The scattering length of the finite-range potential 1 − r³ in the s wave, bounded by its Born series

In the continuum in three dimensions, H = −∇² + g v(r) (ħ = 1, mass ½), with v(r) = 1 − r³ for r < 1 and v = 0 beyond. At zero energy and ℓ = 0 the radial function R approaches 1 − a/r. How tightly do N Born terms confine a at g = 100 and g = −3.3, and what changes with ℓ = 1?

Bounds are rounded outwards (lower ones down, upper ones up), as is the limit on the eigenvalues x, but coefficients in formulas go to the nearest. Percentages, except shares of μ, come from the printed numbers.

Expand R = Σ(−g)ⁿfₙ from the free solution f₀ = 1. Later orders are bounded and solve −fₙ₊₁″ − 2fₙ₊₁′/r = v fₙ with fₙ₊₁′(1) = −fₙ₊₁(1). Then a = m₀g − m₁g² + m₂g³ − …, with mₙ = fₙ₊₁(1).

v f₀ = 1 − r³
f₁ = 3/10 − r²/6 + r⁵/30
m₀ = 1/6 ≈ 0.1666667
v f₁ = 3/10 − r²/6 − 3r³/10 + r⁵/5 − r⁸/30
f₂ = 103/1400 − r²/20 + r⁴/120 + r⁵/100 − r⁷/280 + r¹⁰/3300
m₁ = 17/440 ≈ 0.03863636
v f₂ = 103/1400 − r²/20 − 103r³/1400 + r⁴/120 + 3r⁵/50 − r⁷/84 − r⁸/100 + 179r¹⁰/46200 − r¹³/3300
f₃ = 145627/8316000 − 103r²/8400 + r⁴/400 + 103r⁵/42000 − r⁶/5040 − 3r⁷/2800 + r⁹/7560 + r¹⁰/11000 − 179r¹²/7207200 + r¹⁵/792000
m₂ = 43877/4804800 ≈ 0.009131910
m₃ = 200407/92664000, m₄ ≈ 0.0005123234, m₅ ≈ 0.0001213665, m₆ ≈ 0.00002875114

These are moments of a positive measure μ on the eigenvalues x of the Birman–Schwinger kernel K = √v (−∇²)⁻¹ √v, and a = ∫ g dμ/(1 + gx). Here Tr K = 3/10 = 0.3 and Tr K² = 2/35 ≈ 0.057143, which exceeds each x², so 0 < x < 1/4.1. For g > −4.1, Jensen's inequality for dμ shows that (g/6)/(1 + 51g/220) is below a for repulsion and above it for attraction. For x dμ it gives a ≤ g/6 − (17g²/440)/(1 + 2581g/10920). For (1 − 4.1x)dμ, whose mean is (m₁ − 4.1m₂)/(m₀ − 4.1m₁) = 527/3640, it gives a ≥ (9919g/488169)/(1 + 527g/3640) + (142885g/976338)/(1 + 10g/41). With m₀m₂ − m₁² = 1853/63423360, m₀m₃ − m₁m₂ ≈ 7.6308×10⁻⁶ and m₁m₃ − m₂² ≈ 1.6816×10⁻⁷, the two-point Gauss rule sharpens the first formula to (g/6 + 0.00489421g²)/(1 + 0.261183g + 0.00575562g²). Decimals are shown rounded, while these formulas, the Born sums and the bounds use unrounded ones. The tables use such rules for N moments, fixing nodes at the ends of the range as needed (Radau, Lobatto), and gaps are relative to a as found by direct integration.

At g = 100 the series diverges, its radius being below m₀/m₁ ≈ 4.314:
N | Born sum | lower | upper | gap
1 | 16.67 | 0.656 | 16.7 | 2040%
2 | −369.7 | 0.689 | 1.450 | 97%
3 | 8762 | 0.707 | 0.984 | 35%
4 | −207500 | 0.774 | 0.954 | 23%
5 | 4916000 | 0.775 | 0.7933 | 2.3%
6 | −1.165×10⁸ | 0.78523 | 0.7927 | 0.95%
7 | 2.759×10⁹ | 0.78527 | 0.78611 | 0.11%
Direct integration (uncertified) gives 0.78589, so the upper bound has 93% of the slack at N = 4. The hard sphere's a ≤ 1 beats the upper bound up to N = 2.

At g = −3.3 the sector has no bound state, since 3.3 < 4.1:
N | Born sum | lower | upper | gap
1 | −0.5500 | −2.82 | −0.55 | 92%
2 | −0.9707 | −2.71 | −2.34 | 15%
3 | −1.299 | −2.61 | −2.462 | 6.0%
4 | −1.555 | −2.507 | −2.47394 | 1.3%
5 | −1.756 | −2.47467 | −2.4740875 | 0.024%
6 | −1.913 | −2.474109 | −2.474091649 | 0.00070%
Direct integration (uncertified) gives −2.474091681, so the four-term sum misses by 37% and the Gauss rule by 0.0061%.

With ℓ = 1, R approaches r − a/r², R/r = Σ(−g)ⁿfₙ, f₀ = 1 and −fₙ₊₁″ − 4fₙ₊₁′/r = v fₙ with fₙ₊₁′(1) = −3fₙ₊₁(1):
v f₀ = 1 − r³
f₁ = 1/10 − r²/10 + r⁵/40
m₀ = 1/40 = 0.025
v f₁ = 1/10 − r²/10 − r³/10 + r⁵/8 − r⁸/40
f₂ = 19/2800 − r²/100 + r⁴/280 + r⁵/400 − r⁷/560 + r¹⁰/5200
m₁ = 23/18200 ≈ 0.001263736
v f₂ = 19/2800 − r²/100 − 19r³/2800 + r⁴/280 + r⁵/80 − 3r⁷/560 − r⁸/400 + 9r¹⁰/4550 − r¹³/5200
f₃ = 167/409500 − 19r²/28000 + r⁴/2800 + 19r⁵/112000 − r⁶/15120 − r⁷/5600 + r⁹/20160 + r¹⁰/52000 − r¹²/91000 + r¹⁵/1404000
m₂ = 2747/39312000 ≈ 0.00006987688
m₃ ≈ 3.940647×10⁻⁶
Now Tr K = 1/10 = 0.1 and Tr K² = 1/280 ≈ 0.0035714, so 0 < x < 1/16.7. For g > −16.7, 0.00665844g/(1 + 38051g/1531440) + 0.0183416g/(1 + 10g/167) ≤ a ≤ g/40 − (23g²/18200)/(1 + 2747g/49680). At g = 100 that is 0.453 ≤ a ≤ 0.565, around the integrated 0.4887, a gap of 23% instead of 35%. The Gauss rule (g/40 + 0.000439187g²)/(1 + 0.0681169g + 0.000648198g²) gives a ≥ 0.4821. Numerically, the largest x is 1/17.61 instead of 1/4.221, and its share of μ 86% instead of 98%.